An exotic atom with one p̄, two K⁻ and one μ⁻ around a charge 5

One p̄, two K⁻ and one μ⁻, with masses rounded to 9, 14/3 and 1, move in the continuum around a fixed point charge, with Coulomb forces alone: H = Σ (pᵢ²/(2mᵢ) − 5/rᵢ) + Σ 1/rᵢⱼ. The K⁻ are bosons. Bound the lowest energy E.

Final and intermediate bounds are rounded outwards (lower ones down, upper ones up). Gaps come from the printed bounds.

1. No repulsion. The 1s orbitals have exponents 45, 70/3 and 5 and energies −225/2, −175/3 and −25/2, so E ≥ −225/2 − 2·(175/3) − 25/2 = −725/3 ≥ −241.67.

2. Pair projections. By Cauchy–Schwarz, 1/rᵢⱼ is at least 1/⟨rᵢⱼ⟩ times the projector on both being in 1s. For 1s exponents a and b, ⟨r⟩ = 3/(2a) + 3/(2b) − (3a² + 7ab + 3b²)/(2(a + b)³). With lengths in units of 1/5:
p̄K⁻: ⟨r⟩ = 3/18 + 3/(28/3) − (3·9² + 7·9·(14/3) + 3·(14/3)²)/(2·(41/3)³) ≤ 0.3702, and 5/0.3702 ≥ 13.506
p̄μ⁻: ⟨r⟩ = 3/18 + 3/2 − (3·9² + 7·9 + 3·1²)/(2·10³) ≤ 1.513, and 5/1.513 ≥ 3.304
K⁻K⁻: ⟨r⟩ = 35/(16·(14/3)) ≤ 0.4688, and 5/0.4688 ≥ 10.665
K⁻μ⁻: ⟨r⟩ = 3/(28/3) + 3/2 − (3·(14/3)² + 7·(14/3) + 3·1²)/(2·(17/3)³) ≤ 1.544, and 5/1.544 ≥ 3.238
Leaving 1s costs at least 84.37 for p̄, 43.75 for K⁻ and 9.37 for μ⁻. The projectors commute, so it's enough to list the extra energy by how many of each species stay in 1s:
(1, 2, 1): 2·13.506 + 3.304 + 10.665 + 2·3.238 = 47.457
(1, 2, 0): 9.37 + 2·13.506 + 10.665 = 47.047
(1, 1, 1): 43.75 + 13.506 + 3.304 + 3.238 = 63.798
(0, 2, 1): 84.37 + 10.665 + 2·3.238 = 101.511
In all other cases the excitations alone cost more than the first row. The least is at (1, 2, 0), so E ≥ −725/3 + 47.047 ≥ −194.62.

3. A trial state. The orbital e^(−ar) has ⟨p²⟩ = a² and ⟨1/r⟩ = a, and repels e^(−br) by ab(a² + 3ab + b²)/(a + b)³. Use e^(−43r) for p̄, e^(−19r) for K⁻ and e^(−2r) for μ⁻.
p̄: 43²/18 − 5·43 ≤ −112.27
K⁻: 19²/(28/3) − 5·19 ≤ −56.32
μ⁻: 2²/2 − 5·2 = −8
p̄K⁻: ⟨1/r⟩ = 43·19·(43² + 3·43·19 + 19²)/62³ ≤ 15.979
p̄μ⁻: ⟨1/r⟩ = 43·2·(43² + 3·43·2 + 2²)/45³ ≤ 1.993
K⁻K⁻: ⟨1/r⟩ = 5·19/8 = 11.875
K⁻μ⁻: ⟨1/r⟩ = 19·2·(19² + 3·19·2 + 2²)/21³ ≤ 1.966
E ≤ −112.27 − 2·56.32 − 8 + 2·15.979 + 1.993 + 11.875 + 2·1.966 ≤ −183.15.

Result: −194.62 ≤ E ≤ −183.15. The gap is 19.6% of the trial energy's rise above step 1, 58.52. The trial orbitals correspond to charges of about 4.78 for p̄, 4.07 for K⁻ and 2.00 for μ⁻. Step 2 is limited by the escape of one μ⁻ from 1s, which saves 0.41 against (1, 2, 1).

Second case. One p̄, two K⁻ and one μ⁻, with masses rounded to 9, 14/3 and 1, move in the continuum around a fixed point charge, with Coulomb forces alone: H = Σ (pᵢ²/(2mᵢ) − 8/rᵢ) + Σ 1/rᵢⱼ.

1. No repulsion. The 1s orbitals have exponents 72, 112/3 and 8 and energies −288, −448/3 and −32, so E ≥ −288 − 2·(448/3) − 32 = −1856/3 ≥ −618.7.

2. Pair projections. With lengths in units of 1/8:
p̄K⁻: ⟨r⟩ = 3/18 + 3/(28/3) − (3·9² + 7·9·(14/3) + 3·(14/3)²)/(2·(41/3)³) ≤ 0.3702, and 8/0.3702 ≥ 21.60
p̄μ⁻: ⟨r⟩ = 3/18 + 3/2 − (3·9² + 7·9 + 3·1²)/(2·10³) ≤ 1.513, and 8/1.513 ≥ 5.28
K⁻K⁻: ⟨r⟩ = 35/(16·(14/3)) ≤ 0.4688, and 8/0.4688 ≥ 17.06
K⁻μ⁻: ⟨r⟩ = 3/(28/3) + 3/2 − (3·(14/3)² + 7·(14/3) + 3·1²)/(2·(17/3)³) ≤ 1.544, and 8/1.544 ≥ 5.18
Leaving 1s costs at least 216 for p̄, 112 for K⁻ and 24 for μ⁻.
(1, 2, 1): 2·21.60 + 5.28 + 17.06 + 2·5.18 = 75.9
(1, 2, 0): 24 + 2·21.60 + 17.06 = 84.26
(1, 1, 1): 112 + 21.60 + 5.28 + 5.18 = 144.06
(0, 2, 1): 216 + 17.06 + 2·5.18 = 243.42
In all other cases the excitations alone cost more than the first row. The least is at (1, 2, 1), so E ≥ −1856/3 + 75.9 = −16283/30 ≥ −542.8.

3. A trial state. Use e^(−70r) for p̄, e^(−33r) for K⁻ and e^(−5r) for μ⁻.
p̄: 70²/18 − 8·70 ≤ −287.7
K⁻: 33²/(28/3) − 8·33 ≤ −147.3
μ⁻: 5²/2 − 8·5 = −27.5
p̄K⁻: ⟨1/r⟩ = 70·33·(70² + 3·70·33 + 33²)/103³ ≤ 27.32
p̄μ⁻: ⟨1/r⟩ = 70·5·(70² + 3·70·5 + 5²)/75³ ≤ 4.96
K⁻K⁻: ⟨1/r⟩ = 5·33/8 ≤ 20.63
K⁻μ⁻: ⟨1/r⟩ = 33·5·(33² + 3·33·5 + 5²)/38³ ≤ 4.84
E ≤ −287.7 − 2·147.3 − 27.5 + 2·27.32 + 4.96 + 20.63 + 2·4.84 ≤ −519.8.

Result: −542.8 ≤ E ≤ −519.8. The gap is 23.3% of the trial energy's rise above step 1, 98.9. The trial orbitals correspond to charges of about 7.78 for p̄, 7.07 for K⁻ and 5.00 for μ⁻.

Third case. One p̄, two K⁻ and one μ⁻, with masses rounded to 9, 14/3 and 1, move in the continuum around a fixed point charge, with Coulomb forces alone: H = Σ (pᵢ²/(2mᵢ) − 30/rᵢ) + Σ 1/rᵢⱼ.

1. No repulsion. The 1s orbitals have exponents 270, 140 and 30 and energies −4050, −2100 and −450, so E ≥ −4050 − 2·2100 − 450 = −8700.

2. Pair projections. With lengths in units of 1/30:
p̄K⁻: ⟨r⟩ = 3/18 + 3/(28/3) − (3·9² + 7·9·(14/3) + 3·(14/3)²)/(2·(41/3)³) ≤ 0.3702, and 30/0.3702 ≥ 81.03
p̄μ⁻: ⟨r⟩ = 3/18 + 3/2 − (3·9² + 7·9 + 3·1²)/(2·10³) ≤ 1.513, and 30/1.513 ≥ 19.82
K⁻K⁻: ⟨r⟩ = 35/(16·(14/3)) ≤ 0.4688, and 30/0.4688 ≥ 63.99
K⁻μ⁻: ⟨r⟩ = 3/(28/3) + 3/2 − (3·(14/3)² + 7·(14/3) + 3·1²)/(2·(17/3)³) ≤ 1.544, and 30/1.544 ≥ 19.43
Leaving 1s costs at least 3037.5 for p̄, 1575 for K⁻ and 337.5 for μ⁻.
(1, 2, 1): 2·81.03 + 19.82 + 63.99 + 2·19.43 = 284.73
(1, 2, 0): 337.5 + 2·81.03 + 63.99 = 563.55
(1, 1, 1): 1575 + 81.03 + 19.82 + 19.43 = 1695.28
(0, 2, 1): 3037.5 + 63.99 + 2·19.43 = 3140.35
In all other cases the excitations alone cost more than the first row. The least is at (1, 2, 1), so E ≥ −8700 + 284.73 ≥ −8415.3.

3. A trial state. Use e^(−270r) for p̄, e^(−136r) for K⁻ and e^(−27r) for μ⁻.
p̄: 270²/18 − 30·270 = −4050
K⁻: 136²/(28/3) − 30·136 ≤ −2098.2
μ⁻: 27²/2 − 30·27 = −445.5
p̄K⁻: ⟨1/r⟩ = 270·136·(270² + 3·270·136 + 136²)/406³ ≤ 110.60
p̄μ⁻: ⟨1/r⟩ = 270·27·(270² + 3·270·27 + 27²)/297³ ≤ 26.58
K⁻K⁻: ⟨1/r⟩ = 5·136/8 = 85
K⁻μ⁻: ⟨1/r⟩ = 136·27·(136² + 3·136·27 + 27²)/163³ ≤ 25.65
E ≤ −4050 − 2·2098.2 − 445.5 + 2·110.60 + 26.58 + 85 + 2·25.65 ≤ −8307.8.

Result: −8415.3 ≤ E ≤ −8307.8. The gap is 27.4% of the trial energy's rise above step 1, 392.2. The trial orbitals correspond to charges of about 30.0 for p̄, 29.1 for K⁻ and 27.0 for μ⁻. Each particle outside 1s adds at least 278 in step 2, where (1, 2, 0) is the cheapest of all cases, so their mean number in the ground state is at most 107.5/278 ≤ 0.39.